A lower bound from overlapping impurity models for a C₁₂H₁₀ dication with one square and one hexagon in the Hubbard model

The neutral parent is C₁₂H₁₀, with the SMILES C=Cc1cc2c(cc1C=C)C=C2. Its 12 carbons, numbered in that order, have one π orbital each, and the 13 bonds are 1–2–…–10, 11–12, 3–8, 5–12 and 6–11. The Hamiltonian is H = −t Σ hᵢⱼ + U Σ nᵢ↑nᵢ↓, where hᵢⱼ = Σσ (c†ᵢσ cⱼσ + h.c.) hops along a bond. Here t = 1 and U = 2, so energies are in units of t.

We bound E₀, the lowest energy of this finite lattice model with 10 π electrons, by writing H as small impurity models plus free electrons.

Bounds are rounded outwards (lower ones down, upper ones up). Gaps and their percentages come from the printed numbers.

The Hückel levels are ±2.432, ±1.892, ±1.432, ±0.892, ±0.783 and ±0.217, so 10 free electrons close a shell below a gap of 0.566. The best determinant found, which breaks spin symmetry with |n↑ − n↓| up to 0.19, gives −10.645 and a Lanczos vector of spin 0 over 627,264 determinants gives E₀ ≤ −11.413. The difference, 0.768, serves as the correlation energy.

Let P be the spin-summed density matrix of free electrons at a temperature τ. For τ = 0.3, the best of seven tried for single atoms, the chemical potential is −0.43 and the occupations, each rounded from its full value, are over 1.99, 1.98, 1.93, 1.64, 1.52, 0.65, 0.20, 0.03, 0.02 and under 0.01 (×3). In P, atom i is tied to just one other orbital, its bath fᵢ ∝ Σ Pᵢⱼcⱼ over j ≠ i. Since 2n↑n↓ = (n − 1)² + (n − 1), we take from H, for each atom, the two-orbital piece (nᵢ − 1)² − vΣσ(c†ᵢσfᵢσ + h.c.) + a(nᵢ − 1) + b(Σσ f†ᵢσfᵢσ − 1), with fᵢ normalized. What remains has no interaction, and the lowest energies of all the parts add up to a lower bound, although the fᵢ overlap. A piece's lowest energy is taken over all electron numbers. Below, fᵢ is row i of 100P, rounded and without its smallest entries, for the first of the equivalent atoms; v, a and b are tuned; and the slack is the piece's mean in the symmetry-averaged trial state less its bound.

atoms | fᵢ ∝ | v | a | b | energy ≥ | slack
1, 10 | 74c₂ − 14c₄ + 13c₃ − 10c₈ + 8c₁₁ − 7c₅ − 5c₉ + 4c₆ − 4c₇ + 3c₁₀ | 0.28 | 0.77 | 0.16 | −0.3069 | 0.052
2, 9 | 74c₁ + 50c₃ − 8c₅ − 8c₉ + 6c₄ − 6c₇ + 6c₁₁ + 5c₈ − 5c₁₀ − 4c₆ | 0.59 | 0.8 | 0.45 | −0.8027 | 0.051
3, 8 | 55c₄ + 50c₂ + 46c₈ + 13c₁ − 13c₆ − 11c₁₁ + 10c₅ − 10c₁₀ + 5c₇ + 5c₉ − 4c₁₂ | 0.43 | 0.65 | 0.24 | −0.5235 | 0.065
4, 7 | 59c₅ + 55c₃ − 18c₁₁ − 16c₇ − 14c₁ + 9c₁₂ + 6c₂ − 6c₉ + 5c₈ − 4c₁₀ | 0.53 | 0.8 | 0.39 | −0.7016 | 0.049
5, 6 | 59c₄ + 45c₁₂ + 38c₆ + 18c₁₁ − 13c₈ + 10c₃ − 8c₂ − 7c₁ − 4c₉ + 4c₁₀ | 0.36 | 0.63 | 0.19 | −0.4081 | 0.083
11, 12 | 56c₁₂ + 45c₆ − 18c₄ + 18c₅ − 11c₃ + 9c₇ + 8c₁ + 6c₂ − 4c₈ | 0.27 | 0.79 | 0.14 | −0.2994 | 0.074

The 12 pieces add up to at least −6.0844. H's one-body matrix less theirs has eigenvalues e = −2.505, −1.966, −1.529, −1.093, −1.092 (twice), −1.088, −0.994, −0.984, −0.572, 0.100 and 0.792, and the remainder is Σ e(n − 1) over those orbitals, plus (U/2)(10 − 12) = −2. With 10 electrons Σ e(n − 1) is at least −4.347, so E₀ ≥ −2 − 4.347 − 6.0844 = −12.4314. The 12 pieces' slacks add up to 0.748, which is 73% of the 1.0184 between this and the upper bound. The pieces take so much hopping that the gap at the Fermi level shrinks from 0.566 to almost nothing in the remainder.

With P unrounded, τ sets how far the baths reach. A piece can also be a bond with its baths (orthogonalized to it and each other), any one-body terms and tuned shares of U. Each bound is found and verified in about 0.1 s for atoms and 0.9 s for bonds, and gaps are shares of the correlation energy.

τ | neighbours' share of Σ Pᵢⱼ², i ≠ j | E₀ ≥ from 12 atoms | gap | E₀ ≥ from 13 bonds | gap
0.1 | 81% | −12.792 | 180% | −11.842 | 56%
0.2 | 86% | −12.527 | 145% | −11.859 | 58%
0.3 | 90% | −12.413 | 130% | −11.834 | 55%
0.5 | 94% | −12.437 | 133% | −11.808 | 51%
0.7 | 97% | −12.520 | 144% | −11.811 | 52%
1 | 98% | −12.631 | 159% | −11.830 | 54%
2 | 99.7% | −12.769 | 177% | −11.910 | 65%

At τ = 0.5, the 18 connected triples with their baths (up to six orbitals, 34 s) give E₀ ≥ −11.566, a gap of 20%. Without baths, the bounds and gaps are −14.863 (449%) for atoms, −13.577 (282%) for bonds, −12.691 (166%) for triples and −12.092 (88%) for connected sets of four. At best, −11.566 ≤ E₀ ≤ −11.413. At other U, the best of those temperatures give:

U | best determinant | E₀ ≤ | τ | E₀ ≥ from atoms | gap | τ | E₀ ≥ from bonds | gap
0.5 | −13.803 | −13.853 | 0.1 | −13.974 | 242% | 0.1 | −13.891 | 76%
1 | −12.747 | −12.946 | 0.2 | −13.334 | 195% | 0.1 | −13.071 | 63%
4 | −7.505 | −9.274 | 1 | −11.271 | 113% | 1 | −10.063 | 45%
8 | −5.193 | −7.172 | 1 | −10.250 | 156% | 1 | −8.427 | 63%